Linear H₄³⁺ along a magnetic field of 4.7e7 T

Nuclei of charges 1, 1, 1 and 1 are fixed on the z axis at −0.45, −0.15, 0.15 and 0.45, at distances r₁, r₂, r₃ and r₄ from the electron. In atomic units the nonrelativistic electron has H = ½(p + A)² − 100 − 1/r₁ − 1/r₂ − 1/r₃ − 1/r₄, with A = 100(−y, x, 0), so B = 200, and the lowest Landau level is at 0. In the 3D continuum, enclose E, the second level with L_z = −2.

Bounds, including those on constants and percentages, are rounded outwards (lower ones down, upper ones up), as are the least and greatest depths. Gaps and percentages come from the printed numbers.

The Landau level n costs 200n. Let Vₙ(z) be the attraction's element between levels 0 and n. A unit charge at the origin has V₀ = 10·[(3 − 4ζ² + 4ζ⁴)g + 6ζ − 4ζ³]/8, with ζ = 10·|z| and g = √π exp(ζ²) erfc ζ. That peaks at (3/8)√(100π) ≤ 6.65, where (Vₙ/V₀)² = 1/12, 3/128 and 5/512 for n = 1, 2, 3, and falls as 1/|z| − 0.015/|z|³. On n ≥ 1, a computed matrix norm gives 1/r ≤ 0.53n√B, so the attraction uses at most 4·0.53/√200 ≤ 0.15 of those levels' cost. Completing the square on them puts E between the second levels of the 1D wells V₀ (of all the nuclei) and
  W = V₀ + Y/0.85,  Y = Σ Vₙχₙ over all n ≥ 1.
Freezing z gives χₙ = Vₙ/(200n), and Schur's test allows the smoothed χₙ = (200n + ½p_z²)⁻¹Vₙ. The table's Y is summed from unrounded Vₙ.
z | axial attraction | V₀ | V₁ | V₂ | frozen Y | smoothed Y
0 | 17.8 | 13.2 | 1.47 | 0.40 | 0.011 | 0.013
0.15 | ∞ | 14.1 | 2.34 | 1.1 | 0.032 | 0.028
0.3 | 16.9 | 12.4 | 1.41 | 0.39 | 0.010 | 0.012
0.45 | ∞ | 12.2 | 2.16 | 1.0 | 0.027 | 0.023
0.5 | 25.4 | 11.3 | 1.74 | 0.75 | 0.017 | 0.016
0.55 | 14.9 | 10.0 | 1.17 | 0.40 | 0.0073 | 0.0076
0.65 | 9.16 | 7.87 | 0.503 | 0.10 | 0.0013 | 0.0015
0.85 | 5.70 | 5.44 | 0.133 | 0.011 | 8.9e-5 | 1.0e-4
1.45 | 2.92 | 2.89 | 0.0153 | 2.3e-4 | 1.2e-6 | 1.2e-6
4.45 | 0.904 | 0.903 | 4.06e-4 | 4.6e-7 | 8.2e-10 | 8.2e-10

The nodes of u″ = −q²u, q² = 2(depth + ε), count the levels below ε. Take ε = −7.18 with the frozen W's greatest depth in each step, and ε = −6.04 with V₀'s least. Start from u(0) = 0, by symmetry, and carry q and u′/u unrounded.
z | greatest | q | final u′/u | least | q | final u′/u
0 to 0.22 | 14.2 | 3.75 | 3.47 | 13.2 | 3.78 | 3.44
0.22 to 0.31 | 13.4 | 3.53 | 1.74 | 12.3 | 3.54 | 1.72
0.31 to 0.46 | 12.5 | 3.26 | 0.00563 | 12.1 | 3.48 | −0.218
0.46 to 0.51 | 12.2 | 3.17 | −0.500 | 11 | 3.15 | −0.726
0.51 to 0.55 | 11.1 | 2.80 | −0.832 | 10 | 2.81 | −1.08
0.55 to 0.6 | 10.1 | 2.42 | −1.17 | 8.84 | 2.37 | −1.43
0.6 to 0.66 | 8.86 | 1.83 | −1.48 | 7.69 | 1.82 | −1.79
0.66 to 0.74 | 7.71 | 1.03 | −1.78 | 6.53 | 0.990 | −2.18
0.74 to 0.8 | 6.55 | 1.12i | −1.91 | 5.88 | 0.566i | −2.48
0.8 to 1 | 5.9 | 1.60i | −2.23 | 4.43 | 1.79i | −3.56
Beyond 1 the depths 4.45 and 0 add a node if u′/u < −2.34 and −3.48. With 0 and 1 nodes in z > 0, −7.18 ≤ E ≤ −6.04.

With fine steps, and χ₁ to χ_N smoothed and used in the trial f(z)(|0⟩ + Σχₙ|n⟩):
N | lower | upper | gap/binding | seconds
0 | −6.680 | −6.666 | 0.21% | 0.7
1 | −6.6789 | −6.6749 | 0.060% | 0.7
3 | −6.6788 | −6.6758 | 0.045% | 0.7
10 | −6.6788 | −6.6759 | 0.043% | 0.7
40 | −6.6788 | −6.6759 | 0.043% | 0.7
Relative gaps use the electron's binding energy at the best upper bound, 6.6759, or about 182 eV. The adiabatic approximation, which keeps V₀ alone, has its level between −6.6667 and −6.6663. So the fine steps account for a gap of at most 0.0060%, and that approximation misses between 0.13% and 0.19% of the binding.

The adiabatic state has ⟨V₀⟩ ≈ 9.87 and √⟨z²⟩ ≈ 0.603 (uncertified), and rms distance from the axis √(6/200) ≈ 0.173.

At spacing R the nuclei repel with (13/3)/R:
R | E from | to | total from | to
0.075 | −5.439 | −5.435 | 52.338 | 52.343
0.15 | −5.956 | −5.952 | 22.932 | 22.937
0.225 | −6.427 | −6.422 | 12.832 | 12.838
0.3 | −6.679 | −6.675 | 7.765 | 7.770
0.45 | −6.653 | −6.650 | 2.976 | 2.980
0.6 | −6.312 | −6.310 | 0.910 | 0.913
1.2 | −4.906 | −4.904 | −1.295 | −1.292
These points don't bracket a minimum. A lone H with L_z = −2 has its lowest level between −2.803 and −2.801, below every total here.